A sum of squares for spinless fermions on a graph of five sites and five bonds

The c are fermion operators, and n = c†c. There are N particles. Enclose the lowest eigenvalue E₀ of
  H = 2n₁n₂ + 2n₁n₃ + 2n₂n₄ + 2n₃n₄ + 2n₄n₅ − (3c†₁c₂ + 3c†₁c₃ + 3c†₂c₄ + 3c†₃c₄ + c†₄c₅ + h.c.); N = 3

Bounds are rounded outwards (lower ones down, upper ones up). Unless stated otherwise, percentages come from the rounded numbers as printed.

The aim is to write the energy as a constant plus squares A†A, whose means cannot be negative. H is unchanged by complex conjugation and the site permutation (2 3). Average the ground state over the group that these generate, and write ≃ between operators that then have equal means. Then H ≃ −12c†₁c₂ − 12c†₂c₄ − 2c†₄c₅ + 4n₁n₂ + 4n₂n₄ + 2n₄n₅. Take
  A₁ = 5c₁ − 6c₂ − 6c₃ + 8c₄
    A₁†A₁ = 25n₁ + 36n₂ + 36n₃ + 64n₄ − (30c†₁c₂ + 30c†₁c₃ − 40c†₁c₄ − 36c†₂c₃ + 48c†₂c₄ + 48c†₃c₄ + h.c.) ≃ 25n₁ + 72n₂ + 64n₄ − 120c†₁c₂ + 80c†₁c₄ + 72c†₂c₃ − 192c†₂c₄
  A₂ = 5c†₄ + 16c†₅ − 4n₄c†₅
    A₂†A₂ = 281 − 137n₄ − 256n₅ + 112n₄n₅ − (60c†₄c₅ + h.c.) ≃ 281 − 137n₄ − 256n₅ − 120c†₄c₅ + 112n₄n₅
  A₃ = 5c†₁ + 2c†₂ + 10c†₃ + 4c†₄ + n₄c†₂ − 3n₄c†₃
    A₃†A₃ = 145 − 25n₁ − 4n₂ − 100n₃ − 62n₄ − 5n₂n₄ + 51n₃n₄ − (10c†₁c₂ + 50c†₁c₃ + 20c†₁c₄ + 20c†₂c₃ + 12c†₂c₄ + 28c†₃c₄ + 5n₄c†₁c₂ − 15n₄c†₁c₃ + n₄c†₂c₃ + h.c.) ≃ 145 − 25n₁ − 104n₂ − 62n₄ − 120c†₁c₂ − 40c†₁c₄ − 40c†₂c₃ − 80c†₂c₄ + 46n₂n₄ + 20n₄c†₁c₂ − 2n₄c†₂c₃
  A₄ = 4c†₂c₁ − 5n₂n₄
    A₄†A₄ = 16n₁ − 16n₁n₂ + 25n₂n₄ − (20n₄c†₁c₂ + h.c.) ≃ 16n₁ − 16n₁n₂ + 25n₂n₄ − 40n₄c†₁c₂
  A₅ = c†₁c†₂ (a Q condition, as squares of pairs c†c† are called)
    A₅†A₅ = 1 − n₁ − n₂ + n₁n₂
  (Σn − 3) ≃ −3 + n₁ + 2n₂ + n₄ + n₅, whose mean is 0
Let W = 2A₁†A₁ + A₂†A₂ + 4A₃†A₃ + 2A₄†A₄ + 240A₅†A₅ + 256(Σn − 3), and compare it with the energy term by term:
operator | coefficient in W | in 60H
c†₁c₂ | 2·(−120) + 4·(−120) = −720 | −720
c†₂c₄ | 2·(−192) + 4·(−80) = −704 | −720
c†₄c₅ | −120 | −120
n₁n₂ | 2·(−16) + 240 = 208 | 240
n₂n₄ | 4·46 + 2·25 = 234 | 240
n₄n₅ | 112 | 120
n₁ | 2·25 + 4·(−25) + 2·16 + 240·(−1) + 256 = −2 | 0
c†₁c₄ | 2·80 + 4·(−40) = 0 | 0
n₂ | 2·72 + 4·(−104) + 240·(−1) + 256·2 = 0 | 0
c†₂c₃ | 2·72 + 4·(−40) = −16 | 0
n₄ | 2·64 − 137 + 4·(−62) + 256 = −1 | 0
n₅ | −256 + 256 = 0 | 0
n₄c†₁c₂ | 4·20 + 2·(−40) = 0 | 0
n₄c†₂c₃ | 4·(−2) = −8 | 0
1 | 281 + 4·145 + 240 + 256·(−3) = 333 | 0
So 60H ≃ W − 333 + 2n₁ + n₄ + 16c†₂c₃ − 16c†₂c₄ + 32n₁n₂ + 6n₂n₄ + 8n₄n₅ + 8n₄c†₂c₃. As ⟨W⟩ ≥ 0 and products of n's have means in [0, 1] and the other terms in [−½, ½], E₀ ≥ (−333 − 8 − 8 − 4)/60 = −353/60 ≥ −5.8834.

For an upper bound, take the state (unnormalized; a ket lists its sites' occupations, and its own creation operators stand in the order of those sites):
  |11100⟩ + |11010⟩ + 3|11001⟩ − |10110⟩ − 3|10101⟩ − |01110⟩ − 6|01101⟩ − 2|01011⟩ + 2|00111⟩ on sites 1, 2, 3, 4 and 5, with ⟨c†₁c₂⟩ = ⟨c†₁c₃⟩ = 19/66, ⟨c†₂c₄⟩ = ⟨c†₃c₄⟩ = 13/66, ⟨c†₄c₅⟩ = 2/11, ⟨n₁n₂⟩ = ⟨n₁n₃⟩ = 1/6, ⟨n₂n₄⟩ = ⟨n₃n₄⟩ = 1/11, ⟨n₄n₅⟩ = 4/33
This gives −12·(19/66) − 12·(13/66) − 2·(2/11) = −68/11 from the hopping and 4·(1/6) + 4·(1/11) + 2·(4/33) = 14/11 from the interaction. So ⟨H⟩ = −54/11 ≤ −4.9090.

Hence −5.8834 ≤ E₀ ≤ −4.9090, a gap of 16% of the energy that the trial state gains by hopping (6.182). Numerically (uncertified) E₀ ≈ −4.9550, so the lower bound has 95% of the slack. Of the unrounded lower bound's slack in the ground state, in shares rounded to add up, the squares in turn hold 10%, 9%, 3%, 14%, 28%, and the leftover terms 36%.